Band bottom of a tetragonal array of antidots with space group P4/nmm

A particle in the infinite continuum has H = −∇²/(4π²) + V. The cell is spanned by perpendicular vectors of lengths 1, 1 and 1.25. With centres in fractional coordinates, V = 1 in balls of radius 0.28 centred at (1/4, 1/4, 0.05) and (3/4, 3/4, 0.95); and V = 0 elsewhere. Bound its least energy E₀.

Bounds are rounded outwards (lower ones down, upper ones up), and each term in a sum's upper bound is rounded up. Percentage widths come from the printed numbers.

The balls fill f = 2×(4π/3)×0.28³/1.25 ≈ 0.14712 of the cell. So ⟨V⟩ ≈ 0.14712, its variance is σ² ≈ 0.12548, and 0 ≤ E₀ ≤ 0.1472. Wave vectors are listed in the reciprocal basis, so exp(2πi G·r) is periodic for integers G = (h, j, l), and |G|² = h² + j² + 0.64l². The ground state is periodic, and every wave but the constant has kinetic energy t = |G|² ≥ 0.64. Temple's bound is ⟨V⟩ − σ²/(0.64 − ⟨V⟩) ≥ −0.108, no better than min V. Capping all those t at 0.64 lowers H to 0.64 + V minus 0.64 times the projector on the constant. So E is a lower bound if 0.64 + V − E is positive, with harmonic mean at least 0.64. At E = 0.0595 that mean is 1/(0.14712/1.5805 + 0.85288/0.5805) ≈ 0.64008.

The Fourier coefficients are V(G) = V f F S, where F = 3(sin x − x cos x)/x³ at x = 2π|G| × radius, and S is the mean of exp(−2πi G·r) over the centres. Let w sum |V(G)|² over a set of equivalent G, so that by Parseval the w total σ². Among the first shells, it vanishes for (1, 0, 0). Off the constant, H ≥ t, so by the Schur complement any E below 0.64 with Σ w/(t − E) ≤ ⟨V⟩ − E is a lower bound. Try E = 0.0658, with F and w calculated from unrounded values:

G | count | t | x | F | S | w | w/(t − 0.0658) ≤
(0, 0, 1) | 2 | 0.64 | 1.41 | 0.815 | 0.951 | 0.026036 | 0.04535
(1, 0, 1) | 8 | 1.64 | 2.25 | 0.576 | −0.309 | 0.005491 | 0.00349
(1, 1, 0) | 4 | 2 | 2.49 | 0.503 | −1 | 0.021923 | 0.01134
(0, 0, 2) | 2 | 2.56 | 2.81 | 0.402 | 0.809 | 0.004573 | 0.00184
(1, 1, 1) | 8 | 2.64 | 2.86 | 0.388 | −0.951 | 0.023629 | 0.00918
(1, 0, 2) | 8 | 3.56 | 3.32 | 0.253 | −0.588 | 0.003843 | 0.00110
(2, 0, 0) | 4 | 4 | 3.52 | 0.200 | −1 | 0.003462 | 0.00088

The remaining 0.0365, or 29% of σ², has t ≥ 4.56 and adds at most 0.00813. The total, 0.08131, is under ⟨V⟩ − E ≥ 0.08132, so E₀ ≥ 0.0658, which beats 0.0595.

Now keep all waves below t = Λ, and write [g] for a function's matrix in them. Schur's bound subtracts ([V²] − [V]²)/(Λ − E) from [V]. Capping the kinetic energy at Λ replaces [V] by [1/(Λ + V − E)]⁻¹ − Λ + E, since a positive g is at least [1/g]⁻¹. Either way, E is a lower bound if t plus that matrix has no eigenvalue below E.

waves | Λ | Ritz (upper) | Schur | capped | width/(⟨V⟩ − E₀) | time
1 | 0.640 | 0.148 | −0.038 | 0.059 | 177% | 5 ms
19 | 2.56 | 0.104 | 0.088 | 0.090 | 28% | 6 ms
41 | 4.56 | 0.0981 | 0.0934 | 0.0940 | 8.2% | 10 ms
139 | 9.64 | 0.0976 | 0.0957 | 0.0958 | 3.6% | 37 ms
399 | 18.2 | 0.09700 | 0.09641 | 0.09643 | 1.1% | 0.3 s
1011 | 33.4 | 0.09690 | 0.09666 | 0.09666 | 0.48% | 3.8 s

So 0.09666 ≤ E₀ ≤ 0.09690. The table's percentages take ⟨V⟩ − E₀ as 0.05022. From 139 waves on, the width falls about as Λ^−1.6. The Ritz state has kinetic energy 0.035, and 6.2% of its weight in the balls, which fill 15%.

Second-order perturbation theory has Σw/t ≈ 0.040681 + 0.003348 + 0.010962 + 0.001786 + 0.008950 + 0.001079 + 0.000866, plus at most 0.00801. Its energy, in [0.0714, 0.0795], is provably too low.

At other strengths:

V scaled by | ⟨V⟩ | capped, one wave | E₀ from 399 waves
−1 | −0.1471 | −0.5358 | [−0.2445, −0.2428]
0.25 | 0.0368 | 0.0272 | [0.03271, 0.03278]
1 | 0.1471 | 0.0595 | [0.09643, 0.09700]
4 | 0.5885 | 0.0826 | [0.1819, 0.1853]